Ground-state bootstrap of an anharmonic well in a magnetic field

A spinless particle of unit mass and charge moves in ℝ², with ħ = 1, in a uniform field B = 0.5 across the plane. H = ½(p − A)² + V, with A = ½B(−y, x) and
  V = 0.5(x² + y²) + 0.5(x² + y²)² + 2x²y² − x².
Bound the ground energy E₀ on both sides.

Bounds, including those on V and trial energies, are rounded outwards (lower ones down, upper ones up). Widths, growth factors and percentages come from the printed numbers, and keep two significant digits.

Expanded,
  H = 0.5p_x² + 0.5p_y² − 0.25xp_y + 0.25yp_x + 0.5x⁴ + 3x²y² + 0.5y⁴ − 0.46875x² + 0.53125y².
Means are averaged over the symmetries (x, y) → (−x, −y); y → −y with complex conjugation. The equations of motion are
  i[H, x] = p_x + 0.25y
  i[H, y] = p_y − 0.25x
  i[H, p_x] = 0.25p_y − 2x³ − 6xy² + 0.9375x
  i[H, p_y] = −0.25p_x − 6x²y − 2y³ − 1.0625y
and stationarity gives
  O = xy: ⟨xp_y⟩ + ⟨yp_x⟩ − 0.25⟨x²⟩ + 0.25⟨y²⟩ = 0
  O = xp_x: (16⟨p_x²⟩ + 4⟨xp_y⟩ + 4⟨yp_x⟩ − 32⟨x⁴⟩ − 96⟨x²y²⟩ + 15⟨x²⟩)/16 = 0
  O = yp_y: (16⟨p_y²⟩ − 4⟨xp_y⟩ − 4⟨yp_x⟩ − 96⟨x²y²⟩ − 32⟨y⁴⟩ − 17⟨y²⟩)/16 = 0
No operator lowers the ground energy, so ⟨O†[H, O]⟩ ≥ 0:
  O = x − iy: −⟨xp_y⟩ + ⟨yp_x⟩ + 0.25⟨x²⟩ + 0.25⟨y²⟩ + 1 ≥ 0
  O = p_x + ip_y: (−4⟨p_x²⟩ − 4⟨p_y²⟩ + 32⟨x³p_y⟩ − 96⟨x²yp_x⟩ + 96⟨xy²p_y⟩ − 32⟨y³p_x⟩ − 15⟨xp_y⟩ − 17⟨yp_x⟩ + 96⟨x²⟩ + 96⟨y²⟩ + 1)/16 ≥ 0
  O = p_x − ip_y: (4⟨p_x²⟩ + 4⟨p_y²⟩ − 32⟨x³p_y⟩ + 96⟨x²yp_x⟩ − 96⟨xy²p_y⟩ + 32⟨y³p_x⟩ + 15⟨xp_y⟩ + 17⟨yp_x⟩ + 96⟨x²⟩ + 96⟨y²⟩ + 1)/16 ≥ 0
  O = p_x − ix: (−32⟨p_x²⟩ + 8⟨xp_y⟩ − 8⟨yp_x⟩ − 64⟨x⁴⟩ − 192⟨x²y²⟩ + 126⟨x²⟩ + 96⟨y²⟩ + 1)/32 ≥ 0
  O = p_y − iy: (−32⟨p_y²⟩ + 8⟨xp_y⟩ − 8⟨yp_x⟩ − 192⟨x²y²⟩ − 64⟨y⁴⟩ + 96⟨x²⟩ + 62⟨y²⟩ + 33)/32 ≥ 0
Products of x and p are Weyl-ordered.

The lowest Landau level and V ≥ −0.126, which a sum of squares proves, give E₀ ≥ 0.124. With mixed moments, H equals 0.86 + 2.02x²y² + Σ v†Gv, where the positive pivots of G's Gaussian elimination show that it is a sum of squares:
  v = (y², x², 1), G = [0.5, 0.49, −0.434375; 0.49, 0.5, −0.434375; −0.434375, −0.434375, 0.41], pivots ≈ 0.50, 0.020, 0.029
    v†Gv = 0.5x⁴ + 0.98x²y² + 0.5y⁴ − 0.86875x² − 0.86875y² + 0.41
  v = (p_y, ip_x, iy, x), G = [0.5, −0.1, −0.83, −0.125; −0.1, 0.5, 0.125, 0.44; −0.83, 0.125, 1.4, 0.18; −0.125, 0.44, 0.18, 0.4], pivots ≈ 0.50, 0.48, 0.019, 0.0066
    v†Gv = 0.5p_x² + 0.5p_y² − 0.25xp_y + 0.25yp_x + 0.4x² + 1.4y² − 1.27
So E₀ ≥ 0.86.

By themselves, squares O†O with O above weight 2 add nothing, since their leading terms can't cancel. They count in the rows that impose both ⟨O†O⟩ ≥ 0 and ⟨O†[H, O]⟩ ≥ 0. The weights are 1 for x and y and 2 for each momentum. The table has the least and greatest ⟨H⟩ that the constraints allow, for all O up to a weight, from exactly checked semidefinite duals. The width between them is relative to E₀ − min V ≈ 1.45.

constraints | free moments | lower | upper | width | seconds
squares only | 9 | 0.90 | none | — | 0.02
both, weight 2 | 7 | 0.90 | 1.97 | 0.74 | 0.03
both, weight 3 | 15 | 1.3249 | 1.383 | 0.040 | 0.07
both, weight 4 | 24 | 1.329497 | 1.33045 | 6.6×10⁻⁴ | 0.2
both, weight 5 | 39 | 1.32952172 | 1.3295236 | 1.3×10⁻⁶ | 0.6

A trial state with 46 oscillator states a mode gives E₀ ≤ 1.32952179. With constraints left out at weight 4, each bound's distance from the opposite end of the best interval, [1.32952172, 1.32952179], grows by the factor in brackets:

restriction | lower | upper
momenta appear in no product | 1.318 (×460) | 1.90 (×610)
no product of two momenta | 1.32932 (×8.1) | 1.3306 (×1.2)
no O above weight 2 mixes variables | 1.308 (×870) | 1.44 (×120)
⟨O†[H, O]⟩ ≥ 0 only to weight 3, stationarity kept | 1.3249 (×190) | 1.383 (×58)
⟨O†O⟩ only to weight 3 | 1.3258 (×150) | 1.349 (×21)

With ⟨H⟩ at most the trial state's energy, the constraints bound other means, beside uncertified values.

mean of | certified at weight 4 | an optimum with squares only
L = xp_y − yp_x | [0.00478, 0.00490] | 0.022
x² + y² | [0.58843, 0.58866] | 0.87
x² − y² | [0.09884, 0.09908] | 0.28
(x² + y²)² | [0.64324, 0.64359] | 0.75

The trial states (x + iy)ᵐ exp(−(x² + y²)/4v) have energies
  m = 0: 0.25/v + 0.0625v + 6v² ≤ 1.381 at v = 0.27
  m = 1: 0.5/v − 0.25 + 0.125v + 18v² ≤ 2.901 at v = 0.24
At B = 0, weight 4 and a trial state put the ground energy in [1.311644, 1.311670], so the diamagnetic shift is in [0.0178517, 0.0178778]. Keeping the zero-field state adds B²⟨x² + y²⟩/8 ≈ 0.018520, which is 3.6% above the shift's upper bound. In other fields, at weight 4:

B | E₀ | ⟨xp_y − yp_x⟩
0.25 | [1.31612, 1.31711] | [0.0022, 0.0026]
0.75 | [1.35162, 1.35252] | [0.0069, 0.0075]
1 | [1.38228, 1.38311] | [0.0093, 0.0100]